Stretching zero-point energy of carbamoyl fluoride

Consider the 5 bonds of carbamoyl fluoride (SMILES NC(=O)F), leaving out all other motion: 1 is C–N (1.352 Å, a = 2.01 Å⁻¹); 2 is C–O (1.191 Å, a = 2.28 Å⁻¹); 3 is C–F (1.356 Å, a = 2.19 Å⁻¹); 4 is N–H (1.011 Å, a = 2.11 Å⁻¹); 5 is N–H (1.011 Å, a = 2.12 Å⁻¹). With Δrᵢ a bond's extension and aᵢ its Morse parameter, let xᵢ = aᵢΔrᵢ ∈ ℝ, pᵢ = −i∂/∂xᵢ and yᵢ = 1 − exp(−xᵢ). Wilson's kinetic matrix and B3LYP/def2-SVP force constants, rounded and without couplings under 0.4%, give symmetric matrices g and f. In cm⁻¹, H = p·gp + y·fy, with

p·gp = 10.5p₁² + 12.8p₂² + 11p₃² + 79.8p₄² + 80.6p₅² − 8p₁p₂ − 4.1p₁p₃ − 4.9p₁p₄ − 5.3p₁p₅ − 7.4p₂p₃ − 5.4p₄p₅,
y·fy = 49600y₁² + 71800y₂² + 29300y₃² + 42700y₄² + 42100y₅² + 11000y₁y₂ + 9600y₁y₃ + 610y₁y₄ + 570y₁y₅ + 12000y₂y₃ − 520y₂y₄ − 610y₂y₅ − 290y₃y₄ − 450y₄y₅.

Bound its lowest eigenvalue E. All claims are about this model, not about experiment.

Bounds, including any figure marked "at least", are rounded outwards (lower ones down, upper ones up); within lower bounds, ε and d·η/2 are rounded up, and the bonds' energies down. The percentages below come from the printed numbers.

Uncoupled, each bond would be a Morse oscillator with energy √(gᵢᵢfᵢᵢ) − gᵢᵢ/4, in all 719.040 + 955.466 + 564.965 + 1825.981 + 1821.930 = 5887.382. Since |2gᵢⱼpᵢpⱼ| ≤ ε(gᵢᵢpᵢ² + gⱼⱼpⱼ²) for ε = |gᵢⱼ|/√(gᵢᵢgⱼⱼ), and likewise for f, paying for the cross terms leaves the shares (0.286, 0.342, 0.497, 0.881, 0.874) of the gᵢᵢ and (0.767, 0.765, 0.738, 0.977, 0.981) of the fᵢᵢ. So E ≥ 337.24 + 489.26 + 342.45 + 1695 + 1688.07 = 4552.02, and with one quantum in bond 1 the next level is at least 5222.02.

Completing a square with any vector field F(x) gives p·gp ≥ div F − F·g⁻¹F. Take F = N(y − η) for a matrix N with diagonal d, so that div F = Σdᵢ(1 − yᵢ), and put η = f⁻¹d/2. What remains is a quadratic form, and

E ≥ tr N − d·η/2 whenever f − Nᵀg⁻¹N ⪰ 0.

For N = diag(435.7, 660, 401.5, 1737.2, 1729) that matrix has the pivots 26000, 22100, 8700, 3210, 1.58, and E ≥ 4963.4 − 38.79. The choice N = √(gf) makes the matrix vanish. Its trace is half the sum of the harmonic frequencies 978.0, 1336.3, 1958.9, 3619.1, 3759.6, which before their rounding is at least 5825.96. It has d = (683.75, 924.63, 531.38, 1845.07, 1841.14) and η = (0.00532, 0.00561, 0.00716, 0.0217, 0.0220), whose unrounded values give d·η/2 ≤ 46.61.

From above, take the product of exp(−bᵢ(1 − mᵢ)xᵢ + bᵢyᵢ), with b = (68.73, 74.9, 51.61, 23.13, 22.85) and means ⟨y⟩ = m = (0.00563, 0.00577, 0.00769, 0.0218, 0.022). Its energy is 2920.43 (kinetic) + 2920.90 (variances) + 47.41 (m·fm). Ritz's method multiplies it by polynomials in y. Each distance below is to the best opposite bound, 5779.35 or 5779.71, relative to the anharmonic correction 46.61.

method | bound | distance | time
N diagonal | ≥ 4924.61 | 1830% | 30 ms
N on bonds that meet (17 entries) | ≥ 5769.5 | 22% | 40 ms
N full (25 entries) | ≥ 5779.35 | 0.77% | 20 ms
degree 0 (1 function) | ≤ 5888.8 | 235% | 40 ms
degree 2 (21 functions) | ≤ 5789.1 | 21% | 40 ms
degree 4 (126 functions) | ≤ 5780.7 | 2.9% | 60 ms
degree 6 (462 functions) | ≤ 5779.82 | 1.0% | 60 ms
degree 8 (1287 functions) | ≤ 5779.72 | 0.79% | 100 ms
degree 12 (6188 functions) | ≤ 5779.71 | 0.77% | 400 ms

Temple's inequality cannot start, since 5222.02 is 558 below the trial energy. So 5779.35 ≤ E ≤ 5779.71 for carbamoyl fluoride, and the uncoupled value is too high by at least 100.

Forcing some entries of N to zero, and maximizing its trace again, shows what the 5 kinds of pair with the largest |NᵢⱼNⱼᵢ| are worth; the loss is the fall in the lower bound. Couplings are relative to the geometric mean of the diagonal, and the correlation of the y's is the Ritz state's.

pairs | bonds | in g | in f | correlation | loss
(1,2) | C–N, C–O | −0.345 | 0.092 | −0.216 | 230
(2,3) | C–O, C–F | −0.312 | 0.131 | −0.218 | 160
(1,3) | C–N, C–F | −0.191 | 0.126 | −0.171 | 80
(1,5) | C–N, N–H | −0.091 | 0.006 | −0.046 | 61
(1,4) | C–N, N–H | −0.085 | 0.007 | −0.043 | 54

For other masses, recalculate the full N, and the Ritz value at degree 12 with b and m adapted to the new g. A deuteron on bond 4 makes g₄₄ = 42.59 and 5289.37 ≤ E ≤ 5289.73. A deuteron on bond 5 makes g₅₅ = 43.04 and 5290.60 ≤ E ≤ 5290.97. In this model deuterium therefore prefers bond 4 (N–H), by at least 0.87 cm⁻¹.

Gaps and ratios use the printed bounds unless stated. Intermediate decimals and uncertified values are each rounded from full precision. The final lower bound is that of the full N, kept to eight decimals.